An electron in a layer with an electric field: hypervirial bounds

In effective atomic units, H = −½ d²/dz² + 0.005z acts in the 1D continuum region 0 < z < 10, with ψ = 0 on both walls. The electric force is 0.005, towards the left wall. Use moments of the density to locate E, the second level, and its force on the wall at z = R = 10, meaning −∂E/∂R at fixed potential.

Bounds, including intermediate ones, are rounded outwards (lower ones down, upper ones up). Gaps come from the printed numbers.

With z = 10x and e = 200E, u = ψ obeys −u″ + Qu = eu, where Q = 10x. Let ∫u² dx = 1 and w = u′(1)². For g(0) = 0, the commutator with g∂ + ∂g gives ⟨Dg⟩ = g(1)w, where Dg = ½g‴ + 2(e − Q)g′ − Q′g. So
  g = x: w = 2e − 30⟨x⟩
  g = x²: w = 4e⟨x⟩ − 50⟨x²⟩
  g = x³: w = 6e⟨x²⟩ + 3 − 70⟨x³⟩
  g = x⁴: w = 8e⟨x³⟩ + 12⟨x⟩ − 90⟨x⁴⟩
  g = x⁵: w = 10e⟨x⁴⟩ + 30⟨x²⟩ − 110⟨x⁵⟩
  g = x⁶: w = 12e⟨x⁵⟩ + 60⟨x³⟩ − 130⟨x⁶⟩
  g = x⁷: w = 14e⟨x⁶⟩ + 105⟨x⁴⟩ − 150⟨x⁷⟩
  g = x⁸: w = 16e⟨x⁷⟩ + 168⟨x⁵⟩ − 170⟨x⁸⟩
If Dg > 0 inside and g(1) ≤ 0, the two sides have opposite signs, so no level has that e. Dg is linear in e, so checking two energies excludes all between. The windows below are placed knowing the levels, from local-energy bounds.

g = x − 23x² + 66x³ − 173x⁵ + 190x⁶ − 61x⁷ has g(1) = 0 and
  Dg = e(2 − 92x + 396x² − 1730x⁴ + 2280x⁵ − 854x⁶) + 198 − 30x − 4040x² + 6780x³ − 6405x⁴ + 19030x⁵ − 24700x⁶ + 9150x⁷.
At e = 22 that is 242 − 2054x + 4672x² + 6780x³ − 44465x⁴ + 69190x⁵ − 43488x⁶ + 9150x⁷, which stays above 0.68 on 0 < x < 1, coming closest near x = 0.61.
At e = 28 that is 254 − 2606x + 7048x² + 6780x³ − 54845x⁴ + 82870x⁵ − 48612x⁶ + 9150x⁷, which stays above 2.8 on 0 < x < 1, coming closest near x = 0.71.
This excludes 22 ≤ e ≤ 28.

g = x − 17x² − 13x³ + 409x⁴ − 1177x⁵ + 1434x⁶ − 815x⁷ + 178x⁸ has g(1) = 0 and
  Dg = e(2 − 68x − 78x² + 3272x³ − 11770x⁴ + 17208x⁵ − 11410x⁶ + 2848x⁷) − 39 + 4878x − 34460x² + 86950x³ − 122385x⁴ + 159374x⁵ − 186420x⁶ + 122250x⁷ − 30260x⁸.
At e = 31 that is 23 + 2770x − 36878x² + 188382x³ − 487255x⁴ + 692822x⁵ − 540130x⁶ + 210538x⁷ − 30260x⁸, which stays above 6.9 on 0 < x < 1, coming closest near x = 0.27.
At e = 33 that is 27 + 2634x − 37034x² + 194926x³ − 510795x⁴ + 727238x⁵ − 562950x⁶ + 216234x⁷ − 30260x⁸, which stays above 1.5 on 0 < x < 1, coming closest near x = 0.69.
This excludes 31 ≤ e ≤ 33.

Local-energy bounds show that the second level is the only one between e = 33 and 69, with the next Δ ≈ 49.3 higher. For each degree of g, linear programs extend chains of excluded windows inwards from those two values until the steps become small, each aimed part of the way to the known level and checked exactly. On what is left, any g with g(1) = 1 puts w between the extremes of Dg.
degree | new windows | e ≥ | e ≤ | gap/Δ | w ≥ | w ≤ | seconds
4 | 0 | 33 | 69 | 0.73 | – | – | 0.05
6 | 0 | 33 | 69 | 0.73 | – | – | 0.07
8 | 3 | 35 | 69 | 0.69 | – | – | 0.1
10 | 4 | 43 | 69 | 0.53 | – | – | 0.2
12 | 16 | 44.25 | 44.78 | 0.011 | 73.3 | 74.4 | 0.6
14 | 14 | 44.498 | 44.530 | 6.5e-4 | 73.803 | 73.865 | 0.7
16 | 12 | 44.5102 | 44.5117 | 3.0e-5 | 73.8266 | 73.8295 | 0.8
The best of these give 0.2225510 ≤ E ≤ 0.2225585, and the force w/(2R³) = w/2000 lies between 0.0369133 and 0.0369148.

The eigenfunction has e ≈ 44.51, ⟨x⟩ ≈ 0.5065 and ⟨x²⟩ ≈ 0.3269 (uncertified), so the first relation reads w ≈ 89.02 − 15.20 ≈ 73.8.